Lowest level of a quantum-well structure with 250 meV barriers

In this cross-section the outer rectangles reach to infinity. The inner columns are 4, 6 and 6 nm wide, and the inner rows, from the top, 5 and 8 nm high.

  1    2   [3]   4    5
  6   [7]  [8]  [9]  10
 11   12  [13] [14]  15
 16   17  [18]  19   20

Brackets mark the well material, with V = 0 and effective mass m = 0.067. Elsewhere V = 250 meV and m = 0.092. Bound the lowest level E of −∇·c∇ + V in the plane, where c = (38.1/m) meV·nm², and its binding energy below the continuum of the quantum wells. Where is the coarse lower bound's slack?

Bounds, including those on the binding energy, are rounded outwards (lower ones down, upper ones up). Gaps and binding energies come from the printed bounds.

In meV and nm, c = 568.7 in the well and 414.1 outside. Motion along any one column or row costs at least that line's one-dimensional lowest level ε.

line | well widths | ε ≥
column 1, 6, 11, 16 | no well | 250
column 2, 7, 12, 17 | 5 nm | 75.8
column 3, 8, 13, 18 | unbounded | 0
column 4, 9, 14, 19 | 13 nm | 20.4
column 5, 10, 15, 20 | no well | 250
row 1, 2, 3, 4, 5 | 6 nm | 61
row 6, 7, 8, 9, 10 | 16 nm | 14.6
row 11, 12, 13, 14, 15 | 12 nm | 23.2
row 16, 17, 18, 19, 20 | 6 nm | 61

The outermost lines put the continuum's edge between 61.0678 and 61.0679. With ε as the potential along the other axis, and the smaller c throughout, the adiabatic bound is E ≥ 23.8 by columns and 30.5 by rows. Hard walls around a 12×13 nm rectangle give E ≤ 568.7×313π²/24336 ≤ 72.2, too high to show binding.

Hersch's method gives each shared border its own number p, and adds p∫ψ² over that border to the energy on one side and −p∫ψ² on the other, which changes nothing in total. Each rectangle then separates into intervals with these Robin coefficients at their ends (c∂ψ/∂n + pψ = 0), and E is at least the lowest rectangle's level. The table gives each interval's two coefficients and its ground state, with rounded constants and coordinates measured within the rectangle, and adds up the exact levels, each rounded down.

rectangle | x ends: ground state | y ends: ground state | level ≥
1 | (open, −188): exp(0.454x) | (−230, open): exp(−0.555y) | 250 − 85.4 − 127.8 = 36.8
2 | (188, −246): cosh(0.595x + 1.0) | (−168, open): exp(−0.406y) | 250 − 146.9 − 68.2 = 34.9
3 | (246, 196): cos(0.302x − 0.96) | (−98, open): exp(−0.172y) | 51.8 − 16.9 = 34.9
4 | (−196, 118): cosh(0.474(6−x) + 0.69) | (−224, open): exp(−0.541y) | 250 − 93.1 − 121.2 = 35.7
5 | (−118, open): exp(−0.285x) | (−274, open): exp(−0.662y) | 250 − 33.7 − 181.3 = 35.0
6 | (open, −336): exp(0.811x) | (212, 230): cos(0.380y − 0.93) | 250 − 272.7 + 59.9 = 37.2
7 | (336, −120): sinh(0.141x + 0.24) | (116, 168): cos(0.285y − 0.62) | −11.3 + 46.1 = 34.8
8 | (120, 28): cos(0.185x − 0.85) | (2, 98): cos(0.165y − 0.021) | 19.4 + 15.5 = 34.9
9 | (−28, 310): sin(0.164(6−x) + 0.29) | (−22, 224): sin(0.185(5−y) + 0.44) | 15.3 + 19.4 = 34.7
10 | (−310, open): exp(−0.749x) | (−18, 274): sin(0.212(5−y) + 0.31) | 250 − 232.1 + 18.5 = 36.4
11 | (open, −208): exp(0.502x) | (4, −212): cosh(0.512y + 0.019) | 250 − 104.5 − 108.7 = 36.8
12 | (208, −272): cosh(0.658x + 1.0) | (18, −116): cosh(0.284y + 0.15) | 250 − 179.2 − 33.6 = 37.2
13 | (272, 20): sin(0.217x + 0.43) | (102, −2): sin(0.119y + 0.59) | 26.8 + 8.0 = 34.8
14 | (−20, 308): sin(0.177(6−x) + 0.32) | (238, 22): sin(0.174y + 0.39) | 17.7 + 17.2 = 34.9
15 | (−308, open): exp(−0.744x) | (268, 18): sin(0.189y + 0.28) | 250 − 229.1 + 14.8 = 35.7
16 | (open, −298): exp(0.720x) | (open, −4): exp(0.00966y) | 250 − 214.5 − 0.1 = 35.4
17 | (298, −296): sinh(0.715x + 2.8) | (open, −18): exp(0.0435y) | 250 − 211.6 − 0.8 = 37.6
18 | (296, 178): sin(0.306x + 0.53) | (open, −102): exp(0.179y) | 53.2 − 18.3 = 34.9
19 | (−178, 130): cosh(0.431(6−x) + 0.93) | (open, −238): exp(0.575y) | 250 − 76.8 − 136.8 = 36.4
20 | (−130, open): exp(−0.314x) | (open, −268): exp(0.647y) | 250 − 40.9 − 173.5 = 35.6

Hence E ≥ 34.7, set by rectangle 9. Subdividing tightens this. Each row below uses the optimal p on its grid for the lower bound, and Rayleigh–Ritz with piecewise biquadratic functions for the upper one. Those end in exponential tails.

parts per inner side | per open side | numbers p | lower | upper | gap/binding | time
1 | 1 | 31 | 35.02 | 37.92 | 12% | 7 ms
2 | 2 | 142 | 35.74 | 36.26 | 2.1% | 30 ms
4 | 4 | 604 | 35.99 | 36.13 | 0.56% | 70 ms
8 | 8 | 2488 | 36.083 | 36.116 | 0.13% | 0.3 s
16 | 17 | 10676 | 36.1066 | 36.1150 | 0.034% | 1.9 s

It binds by 24.9528 to 24.9613 meV (the table divides by the first), where the adiabatic bound allows 30.6 and the certificate 26.4.

With undivided rectangles, the best p makes all 20 levels equal, and their Lagrange multipliers act as probabilities. On the best trial state the 20 inequalities have a total slack of 36.1150 − 35.02 ≈ 1.1. The shares, uncertified, are:

rectangle | multiplier | trial probability | slack
13 | 28.4% | 29.6% | 9.6%
14 | 22.5% | 22.9% | 3.2%
8 | 19.8% | 20.2% | 12.6%
9 | 12.0% | 12.3% | 5.0%
3 | 6.8% | 5.6% | 7.9%
18 | 4.1% | 3.4% | 6.2%
7 | 2.9% | 2.4% | 4.6%
12 | 0.9% | 1.0% | 11.4%
4 | 0.7% | 0.8% | 18.6%
19 | 0.5% | 0.6% | 13.5%
2 | 0.4% | 0.4% | 5.3%
17 | 0.2% | 0.1% | 0.8%
the other eight together | 0.8% | 0.7% | 1.3%